Weighted cluster bounds for the periodic Anderson model on the dimerized zigzag ladder at n = 2

Spin-½ electrons move on an infinite one-dimensional lattice with sites A and B in each cell. Each site i also has a second orbital, labelled i′. Each cell's bonds, with the far end's cell offset in brackets, are of three types:
  α (strong): A–B, with t = 1
  β (weak): B–A(1), with t = 0.7
  γ (second neighbours): A–A(1), B–B(1), with t = −0.5
Each site has four bonds.

  H = −Σ_bonds t T_ij + Σ_sites [U₂ d_i′ + ε′ n_i′ − v T_ii′],

with T_ij = Σ_σ (c†_iσ c_jσ + h.c.), n_i = n_i↑ + n_i↓ and d_i = n_i↑ n_i↓. Here U₂ = 6, ε′ = −3 and v = 2. There are n = 2 electrons per site, or 4 per cell, and e is the ground-state energy per site. How well do clusters of 2 to 4 sites, and stars, bound e from below?

Bounds are rounded outwards (lower ones down, upper ones up), and levels are rounded down unless marked “about”. Unless stated otherwise, gaps and percentages come from the printed numbers.

Single bonds. Sharing each site's terms equally among its bonds writes H as a sum of two-site operators h.
  α, 1 per cell: h = −T_12 − 0.5(T_11′ + T_22′) + 1.5(d_1′ + d_2′) − 0.75(n_1′ + n_2′). With N = 0 to 8 electrons the lowest levels are 0, −0.875 − 0.125√17 ≥ −1.3904, −2.7322, −3.4936, −3.8875, −3.4936, −2.7322, −0.875 − 0.125√17 ≥ −1.3904 and 0.
  β, 1 per cell: h = −0.7 T_12 − 0.5(T_11′ + T_22′) + 1.5(d_1′ + d_2′) − 0.75(n_1′ + n_2′). The levels are 0, −0.725 − 0.025√401 ≥ −1.2257, −2.3735, −3.0927, −3.4193, −3.0927, −2.3735, −0.725 − 0.025√401 ≥ −1.2257 and 0.
  γ, 2 per cell: h = 0.5 T_12 − 0.5(T_11′ + T_22′) + 1.5(d_1′ + d_2′) − 0.75(n_1′ + n_2′). The levels are 0, −0.625 − 0.125√17 ≥ −1.1404, −2.1918, −2.8599, −3.1655, −2.8599, −2.1918, −0.625 − 0.125√17 ≥ −1.1404 and 0.
The minima add, so e ≥ [−3.8875 − 3.4193 + 2 × (−3.1655)]/2 = −6.8189.

Stars. Give each site its own terms and half of each of its bonds. Its neighbours then enter through a single orbital 2, with hopping ½√(Σt²).
  Σt² = 1² + 0.7² + 2 × 0.5², so h = −√0.4975 T_12 − 2 T_11′ + 6 d_1′ − 3 n_1′, with lowest levels 0, −4.0253, −6.0219, −6.0635, −6.0219, −4.0253 and 0 for N = 0 to 6.
So e ≥ 2 × (−6.0635)/2 = −6.0635.

Upper bounds come from trial states. Uncorrelated sites, filled at random so as to minimize just the on-site terms, have energy about −5.7720. A Hartree–Fock state with no appreciable local spins and about equal densities on all sites gives e ≤ −5.7350. Matrix-product states of bond dimension 16, 40 and 100 give e ≤ −6.0194, −6.0330 and −6.0333. A gap is the distance from a lower bound to −6.0333, relative to the energy −5.7720 + 6.0333 = 0.2613 gained over the uncorrelated sites.

Anderson's clusters. Averaging a ground state over the lattice's symmetries keeps its energy and gives equivalent terms equal means. All sites are equivalent. So if a cluster operator h has the same total coefficient, for each type of term, as one cell of H − μ Σ (n_i + n_i′), then 2e − 4μ = ⟨h⟩, which is at least the lowest level λ of h over all sectors of particle number and Sᶻ. Each bound has its own best μ, and a cluster's means refer to a mixture of the lowest states of h with the right density. The table gives the lower bound on e when each total is shared equally, and when the shares are optimized. Sites are named by position, so B1 is site B of cell 1.
row | sites | shape | bonds | largest sector | equal weights | optimized | gap | seconds
(a) | A0 B0 A1 | triangle | 1α 1β 1γ | 400 | −6.2594 | −6.2470 | 82% | 0.3
(b) | A0 B0 A1 B1 | two triangles | 2α 1β 2γ | 4900 | −6.1549 | −6.1037 | 27% | 7
No row reaches the star bound.

Number the sites as listed, from 1. Row (a) has bonds α 12, β 23, γ 13. In its certificate, at μ = 0, h is the sum over rows of the coefficient times the average of the operators.
operators | equal share | mean at equal shares (uncertified) | optimized coefficient, rounded
T_ii′, total −4:
  T_11′ | 1/3 | 1.55 | −2
  T_22′ | 1/3 | 1.64 | −1
  T_33′ | 1/3 | 1.64 | −1
d_i′, total 12:
  d_1′ | 1/3 | 0.13 | 5.98
  d_2′ | 1/3 | 0.14 | 3.01
  d_3′ | 1/3 | 0.14 | 3.01
n_i′, total −6:
  n_1′ | 1/3 | 0.99 | −3.04
  n_2′ | 1/3 | 0.98 | −1.48
  n_3′ | 1/3 | 0.98 | −1.48
n_i, total 0:
  n_1 | 1/3 | 1.02 | −0.09
  n_2 | 1/3 | 1.02 | 0.05
  n_3 | 1/3 | 1.02 | 0.04
The terms that leave no choice add −T_12 − 0.7 T_23 + T_13.
With 0, 1, 2, … electrons the lowest levels are about 0.00, −4.15, −6.76, −8.88, −10.76, −11.91, −12.494, −11.93, −10.88, −9.07, −7.06, −4.08, 0.00. The proved minimum gives e ≥ −12.4940/2 = −6.2470. Equal weights let ⟨T_33′⟩ exceed ⟨T_11′⟩ by 0.09, and the optimum brings both to about 1.62.

Reweighting (a) gains 0.0124, or 5.5% of its gap at equal weights. By the unrounded bounds of separate runs, reweighting only T_ii′ gives 41% of that gain, only n_i′ with n_i gives 1% and only d_i′ gives 1%. Reweighting all but T_ii′ gives 4%, all but n_i′ with n_i gives 46% and all but d_i′ gives 42%.

The gap 0.2137 of (a) splits among the terms of H by the difference of their uncertified means:
term | coefficient per site | mean in the bound | in the best trial state | part of the gap
T_ii′ | −2 | 1.61831 | 1.72916 | −0.2217
T_ij on α bonds | −0.5 | 0.65944 | 0.51752 | 0.0710
T_ij on β bonds | −0.35 | 0.65172 | 0.34799 | 0.1063
T_ij on γ bonds | 0.5 | −0.65944 | −0.23516 | 0.2121
d_i′ | 6 | 0.13727 | 0.15019 | 0.0775
n_i′ | −3 | 0.98214 | 0.99267 | −0.0316
These approximate parts add up to 0.2136.

Result: −6.0635 ≤ e ≤ −6.0333, a gap of 12%. The lower bound comes from the stars, as worked above.